The equation of state of the extended Hubbard model on the chain

Spin-½ electrons move on an infinite one-dimensional lattice. The bonds are j–(j+1). Each site has two bonds.

  H = Σ_bonds [−t T_ij + V n_i n_j] + Σ_sites U d_i,

with T_ij = Σ_σ (c†_iσ c_jσ + h.c.), n_i = n_i↑ + n_i↓ and d_i = n_i↑ n_i↓. Here t = 1, V = 2 and U = 12. Let e(n) be the ground-state energy per site at n electrons per site. What do bounds on it prove about the chemical potential, the charge gap at n = 1 and phase separation?

Bounds are rounded outwards (lower ones down, upper ones up), the lines' intercepts down and trial values Φ up. Percentages come from the printed numbers.

Lower bounds come from Anderson's argument. In a symmetry-averaged state equivalent terms have equal means, so one cell of H − μ Σ n_i has the same mean as any cluster operator h with the same total coefficient for each type of term. That mean is at least the lowest level of h over all particle numbers. The coefficients are optimized on the sites 0 1 2 3, and then on 0 1 2 3 4 5 6 7, there with T_ij and S_i·S_j allowed on further pairs (S_i the spin at i), in 9 s a point. Upper bounds are from matrix-product states of bond dimension up to 56. The gap between the two is given relative to the energy that the upper bound gains over uncorrelated sites, filled at random so as to minimize just the on-site terms.

At n = 1, with sites numbered from 1 as listed, the coefficients on four sites, at μ = 9.67, round to
  h = −0.5(T_12 + T_34)/2 − 0.5 T_23 + 0.33(d_1 + d_4)/2 + 11.67(d_2 + d_3)/2 + (n_1 n_2 + n_3 n_4)/2 + n_2 n_3 − (n_1 + n_4)/2 − 8.67(n_2 + n_3)/2.
With 0, 1, 2, … electrons the lowest levels are about 0.00, −4.85, −7.91, −7.948, −7.971, −7.78, −7.58, −4.35, 0.66. The proved minimum gives e ≥ −7.9708 + 9.67 = 1.6992.

The table's other lower bounds, including all those on 8 sites, come from separate certificates that are not shown. Unless stated otherwise, what follows uses the better lower bound in each row. Each certificate holds at every density, as a line of slope μ below e(n).
n | lower bound, 4 sites | lower bound, 8 sites | upper bound | uncorrelated sites | gap | the better bound's line
1/3 | −0.5641 | −0.5252 | −0.5090 | 0.2222 | 2.2% | −0.3279 − 0.592n
1/2 | −0.5500 | −0.4536 | −0.4244 | 0.5000 | 3.2% | −1.1806 + 1.454n
2/3 | −0.0525 | 0.0117 | 0.0367 | 0.8889 | 2.9% | −2.5397 + 3.827n
1 | 1.6992 | 1.7288 | 1.7342 | 2.0000 | 2.0% | −8.2682 + 9.997n
4/3 | 6.6142 | 6.6783 | 6.7034 | 7.5556 | 2.9% | −14.8844 + 16.172n
3/2 | 9.4500 | 9.5464 | 9.5756 | 10.5000 | 3.2% | −17.9441 + 18.327n
5/3 | 12.7692 | 12.8081 | 12.8244 | 13.5556 | 2.2% | −21.5119 + 20.592n
Exactly, e(0) = 0 and e(2) = 20.

Since e is convex, its slopes on either side of n lie between those of any chords to a lower and a higher density. The best chords give:
  n = 1/3: μ ≥ (−0.5252 − 0)/(1/3) ≥ −1.58 and μ ≤ (−0.4244 + 0.5252)/(1/6) ≤ 0.61
  n = 1/2: μ ≥ (−0.4536 + 0.5090)/(1/6) ≥ 0.33 and μ ≤ (0.0367 + 0.4536)/(1/6) ≤ 2.95
  n = 2/3: μ ≥ (0.0117 + 0.4244)/(1/6) ≥ 2.61 and μ ≤ (1.7342 − 0.0117)/(1/3) ≤ 5.17
  n = 1: μ ≥ (1.7288 − 0.0367)/(1/3) ≥ 5.07 and μ ≤ (6.7034 − 1.7288)/(1/3) ≤ 14.93
  n = 4/3: μ ≥ (6.6783 − 1.7342)/(1/3) ≥ 14.83 and μ ≤ (9.5756 − 6.6783)/(1/6) ≤ 17.39
  n = 3/2: μ ≥ (9.5464 − 6.7034)/(1/6) ≥ 17.05 and μ ≤ (12.8244 − 9.5464)/(1/6) ≤ 19.67
  n = 5/3: μ ≥ (12.8081 − 9.5756)/(1/6) ≥ 19.39 and μ ≤ (20 − 12.8081)/(1/3) ≤ 21.58
The charge gap at n = 1, the jump of the slope, is at most 14.93 − 5.07 = 9.86. Chords cannot show that it is positive.

If two densities coexist, e is linear between them. That rules out these pairs, and any that enclose them:
  0 and 1/2: mixed with weights 1/3 and 2/3, they have energy at least −0.3024, but e(1/3) ≤ −0.5090;
  1/3 and 2/3: mixed with weights 1/2 and 1/2, they have energy at least −0.2568, but e(1/2) ≤ −0.4244;
  1/2 and 1: mixed with weights 2/3 and 1/3, they have energy at least 0.2738, but e(2/3) ≤ 0.0367;
  2/3 and 4/3: mixed with weights 1/2 and 1/2, they have energy at least 3.3450, but e(1) ≤ 1.7342;
  1 and 3/2: mixed with weights 1/3 and 2/3, they have energy at least 6.9405, but e(4/3) ≤ 6.7034;
  4/3 and 5/3: mixed with weights 1/2 and 1/2, they have energy at least 9.7432, but e(3/2) ≤ 9.5756;
  3/2 and 2: mixed with weights 2/3 and 1/3, they have energy at least 13.0309, but e(5/3) ≤ 12.8244.

At a given μ the density minimizes e − μn. A line a + sn and a trial value Φ of e − μn then require a + (s − μ)n ≤ Φ.
  At μ = 3.5 the state with n = 2/3 reaches −2.2966, so n ≥ (−2.2966 + 1.1806)/(1.454 − 3.5) ≥ 0.54 and n ≤ (−2.2966 + 2.5397)/(3.827 − 3.5) ≤ 0.75.
  At μ = 8 the state with n = 1 reaches −6.2658, so n ≥ (−6.2658 + 2.5397)/(3.827 − 8) ≥ 0.89 and n ≤ (−6.2658 + 8.2682)/(9.997 − 8) ≤ 1.01.
  At μ = 12 the state with n = 1 reaches −10.2658, so n ≥ (−10.2658 + 8.2682)/(9.997 − 12) ≥ 0.99 and n ≤ (−10.2658 + 14.8844)/(16.172 − 12) ≤ 1.11.
  At μ = 16.5 the state with n = 4/3 reaches −15.2966, so n ≥ (−15.2966 + 14.8844)/(16.172 − 16.5) ≥ 1.25 and n ≤ (−15.2966 + 17.9441)/(18.327 − 16.5) ≤ 1.45.